Contact forces on a line: energy bounds for AAAABC with masses 1 : 4 : 1

Particles on a continuous line, at zero total momentum, have H = Σpᵢ²/2mᵢ − Σgᵢⱼ δ(xᵢ − xⱼ), with ħ = 1, masses m_A = 1, m_B = 4 and m_C = 1, and couplings g_AA = 1, g_AB = 1, g_AC = 1 and g_BC = 2. Like particles are bosons. Bound the bottom E of the spectrum of AAAABC, and test its stability.

Bounds given as decimals are rounded outwards (lower ones down, upper ones up), and decimal values of ε down. Percentages come from the printed numbers.

Pairs. If the kinetic energy is shared out as Σaᵢⱼpᵢⱼ², with pᵢⱼ conjugate to xᵢ − xⱼ, each attractive pair contributes at least −g²/4a. With μ the reduced mass, the naive a = 1/(10μ) drops the pairs' overall motion, and Hall and Post's a = (mᵢ + mⱼ)/(2μΣm) does not. Their optimized version also mixes spectators' momenta into each pᵢⱼ (particles are numbered alphabetically). Percentages are gaps to the best upper bound, relative to its size.
The attractive pairs AA, AB, AC and BC get a = (1/5, 1/8, 1/5, 1/8) and E ≥ 6 × (−5/4) + 4 × (−2) + 4 × (−5/4) − 8 = −57/2 (130%), or a = (2/9, 25/72, 2/9, 25/72) and E ≥ 6 × (−9/8) + 4 × (−18/25) + 4 × (−9/8) − 72/25 ≥ −17.01 (37%). With p₁₂ = (p₁ − p₂)/2, p₁₅ = (p₁ − p₅)/2 − (15/62)(p₂ + p₃ + p₄) − (9/31)p₆, p₁₆ = (p₁ − p₆)/2 − (5/82)(p₂ + p₃ + p₄) − (4/41)p₅ and p₅₆ = (p₅ − p₆)/2 + (5/23)(p₁ + p₂ + p₃ + p₄), the shares can be a = (0.2863, 0.2331, 0.2710, 0.4084), rounded down, and E ≥ −15.67 (26%).

Orderings. Cut space into the orderings of the particles, and split each contact's g into shares y and y′ for the two orderings that meet there. In one ordering, give the particles numbers u that step up by y from left to right. Completing the squares |∂ᵢΨ + 2mᵢuᵢΨ|², with Σmu shifted to 0, absorbs those shares and leaves the energy ε = −2[Σmu² − (Σmu)²/Σm], so E ≥ min ε. One choice is y = g/2. Another is Barta's, 2mᵢuᵢ = −∂ᵢ ln ψ for ψ = exp(−Σκᵢⱼ|xᵢ − xⱼ|) with κ = μg, and then ε is ψ's local energy. Mirror images are counted together.
Here κ = 1/2 (AA), 4/5 (AB), 1/2 (AC) and 8/5 (BC).
ordering | ε for y = g/2 | 2mu from ψ | its ε
AAAABC | −121/9 | −14/5, −9/5, −4/5, 1/5, 8/5, 18/5 | −317/25
AAAACB | −205/9 | −14/5, −9/5, −4/5, 1/5, 2/5, 24/5 | −221/25
AAABAC | −9 | −14/5, −9/5, −4/5, 0, 9/5, 18/5 | −349/25
AAABCA | −121/9 | −14/5, −9/5, −4/5, 0, 13/5, 14/5 | −329/25
AAACAB | −15 | −14/5, −9/5, −4/5, −3/5, 6/5, 24/5 | −241/25
AAACBA | −163/9 | −14/5, −9/5, −4/5, −3/5, 16/5, 14/5 | −281/25
AABAAC | −9 | −14/5, −9/5, −8/5, 4/5, 9/5, 18/5 | −357/25
AABACA | −9 | −14/5, −9/5, −8/5, 4/5, 13/5, 14/5 | −337/25
AABCAA | −15 | −14/5, −9/5, −8/5, 8/5, 9/5, 14/5 | −317/25
AACAAB | −15 | −14/5, −9/5, −8/5, 1/5, 6/5, 24/5 | −261/25
AACABA | −11 | −14/5, −9/5, −8/5, 1/5, 16/5, 14/5 | −301/25
ABAAAC | −11 | −14/5, −16/5, −1/5, 4/5, 9/5, 18/5 | −341/25
ABAACA | −11 | −14/5, −16/5, −1/5, 4/5, 13/5, 14/5 | −321/25
ACAAAB | −15 | −14/5, −13/5, −4/5, 1/5, 6/5, 24/5 | −281/25
BAAAAC | −15 | −24/5, −6/5, −1/5, 4/5, 9/5, 18/5 | −301/25
Halving is limited by AAAACB, where u = (0, 1/2, 1, 3/2, 2, 3) and E ≥ −2[87/2 − 17²/9] = −205/9 (84%). Barta's choice is limited by AABAAC, and gives E ≥ −357/25 (15%).

Best shares. Maximizing min ε, with y + y′ ≥ g at each contact, is a convex problem, whose solution is rounded here. The last column compares its multipliers with the orderings' probabilities in the best one-term trial state, each rounded so that they add up to 1.
ordering | y | ε | probability
AAAABC | 0.5, 0.5, 0.5, 0.258, 1.314 | −12.45 | 0.075 / 0.076
AAAACB | 0.5, 0.5, 0.5, 0.139, 0.686 | −12.45 | 0.039 / 0.049
AAABAC | 0.5, 0.5, 0.453, 0.742, 0.833 | −12.45 | 0.087 / 0.082
AAABCA | 0.5, 0.5, 0.438, 1.158, 0.167 | −12.45 | 0.105 / 0.099
AAACAB | 0.5, 0.5, 0.207, 0.861, 0.195 | −12.46 | 0.036 / 0.044
AAACBA | 0.5, 0.5, 0.142, 0.842, 0.805 | −12.45 | 0.081 / 0.083
AABAAC | 0.5, 0.647, 0.547, 0.5, 0.795 | −12.45 | 0.081 / 0.074
AABACA | 0.5, 0.631, 0.562, 0.848, 0.205 | −12.44 | 0.095 / 0.090
AABCAA | 0.5, 0.621, 1, 0.152, 0.5 | −12.46 | 0.106 / 0.102
AACAAB | 0.5, 0.248, 0.793, 0.5, 0.186 | −12.44 | 0.034 / 0.040
AACABA | 0.5, 0.201, 0.858, 0.379, 0.814 | −12.45 | 0.075 / 0.075
ABAAAC | 0.839, 0.353, 0.5, 0.5, 0.761 | −12.45 | 0.059 / 0.055
ABAACA | 0.824, 0.369, 0.5, 0.799, 0.239 | −12.45 | 0.068 / 0.067
ACAAAB | 0.274, 0.752, 0.5, 0.5, 0.176 | −12.45 | 0.031 / 0.035
BAAAAC | 0.161, 0.5, 0.5, 0.5, 0.726 | −12.46 | 0.028 / 0.029
So E ≥ −12.46, and with six decimals in y, E ≥ −12.446 (0.40%, 0.1 s).

Upper bounds. The state exp(−Σ c × gap between neighbours) is continuous if each rate c depends only on the two groups that the gap separates, and an ordering then has weight Π1/c, as does its mirror image.
Barta's ψ has c = 14/5 (A|AAABC), 24/5 (B|AAAAC), 18/5 (C|AAAAB), 23/5 (AA|AABC), 6 (AB|AAAC), 27/5 (AC|AAAB), 26/5 (BC|AAAA), 27/5 (AAA|ABC) and 31/5 (AAB|AAC), and the weighted mean of its ε gives E ≤ −12.32. Rates (2.8, 5.3, 3.4, 4.6, 6.2, 5.2, 5.6, 5.6, 6.2) give −12.380, and a sum of six such terms gives −12.397 (12 s).

Result. The same method bounds the fragments, whose energies are the break-up thresholds. For the whole cluster, −12.446 ≤ E ≤ −12.397. The thresholds obey E(AAABC) ≥ −7.944, E(AAAAB) ≥ −6.217, E(AABC) + E(AA) ≥ −5.050 and E(AAAAC) ≥ −5.000, and the rest are no lower than the last, so AAAABC is stable by at least 4.4.